Density-matrix conditions for a 12-site piece of the triangular lattice in the attractive Hubbard model

The sites, with one orbital each, lie on a triangular grid:

   1
 2   3   4   5   6
   7   8       9  10
    11  12

The 19 nearest-neighbour bonds are 1–2–3–4–5–6, 7–8, 9–10, 11–12, 1–3, 2–7, 3–7, 3–8, 4–8, 5–9, 6–9, 6–10, 7–11, 8–11 and 8–12. The Hamiltonian is H = −t Σ hᵢⱼ + U Σ nᵢ↑nᵢ↓, where hᵢⱼ = Σσ (c†ᵢσ cⱼσ + h.c.) hops along a bond. Here t = −1 and U = −2, so energies are in units of |t|.

We bound E₀, the lowest energy of this finite lattice model with 12 electrons and any spin, by minimizing ⟨H⟩ under conditions that every two-electron density matrix obeys. The dual solutions are verified in interval arithmetic.

Bounds are rounded outwards (lower ones down, upper ones up, after a tiny safety margin that can shift even round values). Gaps, gains and their percentages come from the printed numbers.

The one-electron levels are −2.137, −1.754, −1.732, −1.167, −1 (twice), −0.151, 0, 0.956, 1.732, 2.622 and 3.630, so 12 free electrons close a shell below a gap of 0.849. The best determinant found gives E₀ ≤ −24.127 and a Lanczos vector of spin 0 over 853,776 determinants gives E₀ ≤ −24.675, a correlation energy of 0.548.

Averaged over spin rotations and the four permutations of the sites that preserve H, the one- and two-electron density matrices have 2169 distinct entries, which fix ⟨H⟩ and are tied by ⟨Σnᵢ⟩ = 12 and ⟨c†c(Σnᵢ − 12)⟩ = 0. Condition D asks for ⟨A†A⟩ ≥ 0 for every combination A of products cc, which gives blocks of 78 singlet and 66 triplet pairs. Alone, it lets all 66 electron pairs take the ground state of two electrons with the one-body terms divided by 11. That energy is at least −2.0566 for a singlet and −0.3538 for a triplet, so E₀ ≥ 66×(−2.0566) = −135.7356. This puts 4.36 electrons in one orbital.

Q does the same for c†c†, and G for c†c less a constant, with 144 charge and 144 spin operators. T1 and T2 ask for ⟨A†A + AA†⟩ ≥ 0 with A made of ccc or of c†cc, in which three-electron terms cancel. Here their terms lie on at most two sites or on one of the 31 connected triples. Symmetry splits the blocks further.

conditions | largest block | seconds | E₀ ≥ | gap/correlation energy
DQ | 43 | 3.2 | −132.001 | 19585%
DG | 74 | 7.7 | −24.893 | 40%
DQG | 74 | 7.8 | −24.870 | 36%
DQG + T1 | 97 | 12 | −24.843 | 31%
DQG + T2 terms within a bond | 74 | 13 | −24.870 | 36%
DQG + T2 terms on any two sites | 206 | 13 | −24.810 | 25%
DQG + T1 + T2 | 299 | 32 | −24.746 | 13%

The optima found violate the missing conditions by these lowest eigenvalues, for A with a unit vector of coefficients over distinct products of spin orbitals.

optimum | Q (singlet, triplet) | G (charge, spin) | T1 (spin ½, 3/2) | T2 (spin ½, 3/2)
D | −2.9, −2.9 | −20, −22 | −3.8, −3.8 | −22, −22
DQ | imposed | −0.45, −5.0 | −0.50, −0.50 | −5.0, −5.0
DG | −0.037, −0.0066 | imposed | −0.019, −0.0040 | −0.023, −0.014
DQG | imposed | imposed | −0.012, −0.0017 | −0.021, −0.0097
DQG + T1 | imposed | imposed | imposed | −0.013, −0.0078

A most violated T2 operator at the DQG optimum has 3%, 68% and 29% of its weight on one, two and three sites. Of the 0.124 that T1 and T2 gain together, T1 alone brings 22% and T2 within bonds 0%. Taking one block out of DQG lowers its unrounded bound by 107.131 for G's spin block, 0.050 for D's singlets, 0.032 for G's charge block, 0.016 for Q's singlets, 0.004 for D's triplets and 0.001 for Q's triplets. Some of the uncertified optimal moments compare with the symmetry-averaged trial state's as follows.

moment | DQ | DQG | all five | trial state
⟨n₁⟩ | 1.000 | 0.737 | 0.729 | 0.726
⟨n₂⟩ | 1.000 | 1.230 | 1.236 | 1.249
⟨n₃⟩ | 1.000 | 1.233 | 1.247 | 1.261
⟨n₄⟩ | 1.000 | 0.788 | 0.780 | 0.768
⟨n₅⟩ | 1.000 | 0.681 | 0.675 | 0.661
⟨n₁↑n₁↓⟩ | 5.500 | 0.221 | 0.211 | 0.204
⟨n₂↑n₂↓⟩ | 5.500 | 0.452 | 0.444 | 0.444
⟨n₃↑n₃↓⟩ | 5.500 | 0.444 | 0.436 | 0.434
⟨n₄↑n₄↓⟩ | 5.500 | 0.224 | 0.209 | 0.199
⟨n₅↑n₅↓⟩ | 5.500 | 0.185 | 0.173 | 0.163
⟨h₁₂⟩ | 0.000 | −1.175 | −1.185 | −1.210
⟨h₁₃⟩ | 0.000 | −0.824 | −0.823 | −0.826
⟨h₂₃⟩ | 0.000 | −0.747 | −0.758 | −0.763
⟨h₂₇⟩ | 0.000 | −0.918 | −0.919 | −0.916
⟨h₃₄⟩ | 0.000 | −1.022 | −1.037 | −1.052
⟨S₁·S₂⟩ | 0.000 | −0.098 | −0.102 | −0.108
⟨S₁·S₃⟩ | 0.000 | −0.051 | −0.053 | −0.056
⟨S₂·S₃⟩ | 0.000 | −0.043 | −0.047 | −0.051
⟨S₂·S₇⟩ | 0.000 | −0.062 | −0.065 | −0.067
natural occupation 5 | 1.000 | 1.922 | 1.929 | 1.937
natural occupation 6 | 1.000 | 1.888 | 1.879 | 1.903
natural occupation 7 | 1.000 | 0.119 | 0.116 | 0.091
natural occupation 8 | 1.000 | 0.096 | 0.098 | 0.075

As U varies, the first three rungs give these lower bounds.

U | best determinant | trial spin | E₀ ≤ | DQ | DG | DQG | last gap/correlation energy
−4 | −31.809 | 0 | −33.222 | −264.001 | −33.848 | −33.802 | 41%
1 | −14.434 | 0 | −14.598 | −15.231 | −14.676 | −14.663 | 40%
2 | −11.322 | 0 | −11.992 | −13.702 | −12.398 | −12.287 | 44%
4 | −6.702 | 0 | −8.105 | −11.901 | −9.373 | −9.172 | 76%
8 | −3.661 | 0 | −4.626 | −9.846 | −6.178 | −5.986 | 141%
16 | −1.865 | 0 | −2.475 | −7.624 | −3.572 | −3.435 | 157%